Frustrating spins 1 on an 8-site fragment of the triangular lattice

All 8 sites have spin s = 1. H = Σ J Sᵢ·Sⱼ over 14 bonds:
J = 3 on 1–2, 1–4, 3–5, 5–7
J = 2 on 2–3, 4–7, 5–6, 5–8
J = x on 2–4, 2–5, 3–6, 4–5, 6–8, 7–8
As x rises from 0, bound the first point x* at which the ground state's total spin changes.

Bounds are rounded outwards (lower ones down, upper ones up), and the intercepts and slopes of the states' lines are rounded up. Percentages come from the printed bounds.

Write H = A + xB. For x ≤ 0, Lieb–Mattis applies to the sublattices {1,3,6,7,8} and {2,4,5}, of spins 5×1 = 5 and 3×1 = 3, so S = 2. Let E be the lowest energy with S = 2, and F that of the other 8 sectors. Certified diagonalization (<0.1 s) gives, at x = 0:
S | multiplets | energy ≥ | slope ⟨B⟩ ≤
0 | 91 | −23.050 | 0.589
1 | 232 | −24.542 | 2.442
2 | 280 | −26.301 | 5.324
3 | 238 | −23.830 | 4.752
4 | 154 | −19.965 | 4.028
5 | 76 | −13.203 | 3.867
The 3 sectors left out have energy ≥ −3.728.

Split B into solvable pieces, with S(…) summing spins:
  0.5 S(2,4,5)² ≥ 0
  0.5 S₆·S(3,8) ≥ −0.5×1×(2 + 1) = −1.5; likewise S₈·S(6,7)
  0.5 S₃·S₆ ≥ −0.5×1×(1 + 1) = −1; likewise S₇·S₈
Pairs in several pieces get their full J: 2×0.5 = 1 on 3–6, 6–8 (and pairs equivalent by symmetry). Subtract the squares' s(s+1) terms, 1.5×2 = 3. So B ≥ −2×1.5 − 2×1 − 3 = −8. By Weyl, F ≥ −24.542 − 8x while E's state at x = 0 gives E ≤ −26.3 + 5.324x, so x* ≥ 1.758/13.324 ≥ 0.131.

E and F are concave, so they lie above their chords and below their states' lines ⟨A⟩ + x⟨B⟩. The spin holds while one of E's lines is under F's chords, and has changed once one of F's lines is under E's chords. A coarse scan first finds the spin changed at x = 1, so start there.
x = 1: E ≥ −21.508 with line −25.136 + 3.629x, and F ≥ −22.921 (S = 0) with line −22.534 − 0.385x.
  −26.3 + 5.324x minus F's chord is −1.758 at 0 and 1.945 at 1, so x* ≥ 1×1.758/3.703 ≥ 0.47.
  −22.534 − 0.385x minus E's chord is 3.767 at 0 and −1.411 at 1, so x* ≤ 1×3.767/5.178 ≤ 0.73.
x = 0.6: E ≥ −23.239 with line −26.11 + 4.788x, and F ≥ −23.245 (S = 1) with line −24.364 + 1.869x.
  −26.11 + 4.788x minus F's chord is −1.568 at 0 and 0.0078 at 0.6, so x* ≥ 0.6×1.568/1.5758 ≥ 0.5970.
  −24.364 + 1.869x minus E's chord is 1.937 at 0 and −0.0036 at 0.6, so x* ≤ 0.6×1.937/1.9406 ≤ 0.5989.
x = 0.598: E ≥ −23.2477 with line −26.1121 + 4.7903x, and F ≥ −23.2479 (S = 1) with line −24.3663 + 1.8705x.
  −26.1121 + 4.7903x minus F's chord is −1.5701 at 0 and 0.0003994 at 0.598, so x* ≥ 0.598×1.5701/1.5704994 ≥ 0.5978.
  −24.3663 + 1.8705x minus E's chord is 1.9347 at 0 and −0.000041 at 0.598, so x* ≤ 0.598×1.9347/1.934741 ≤ 0.5980.

So 0.5978 ≤ x* ≤ 0.5980. The width is 0.033% of the lower end, and Weyl's bound reached 22% of that end. To first order in x, S = 1 would cross at (−24.542 + 26.301)/(5.324 − 2.442) ≈ 0.610. Classical spins start to cant near 0.625. Further diagonalization finds a ground state with S = 1 at x = 0.6; S = 0 at x = 1, 2, 3, 4 and 6; S = 1 at x = 10 and 20.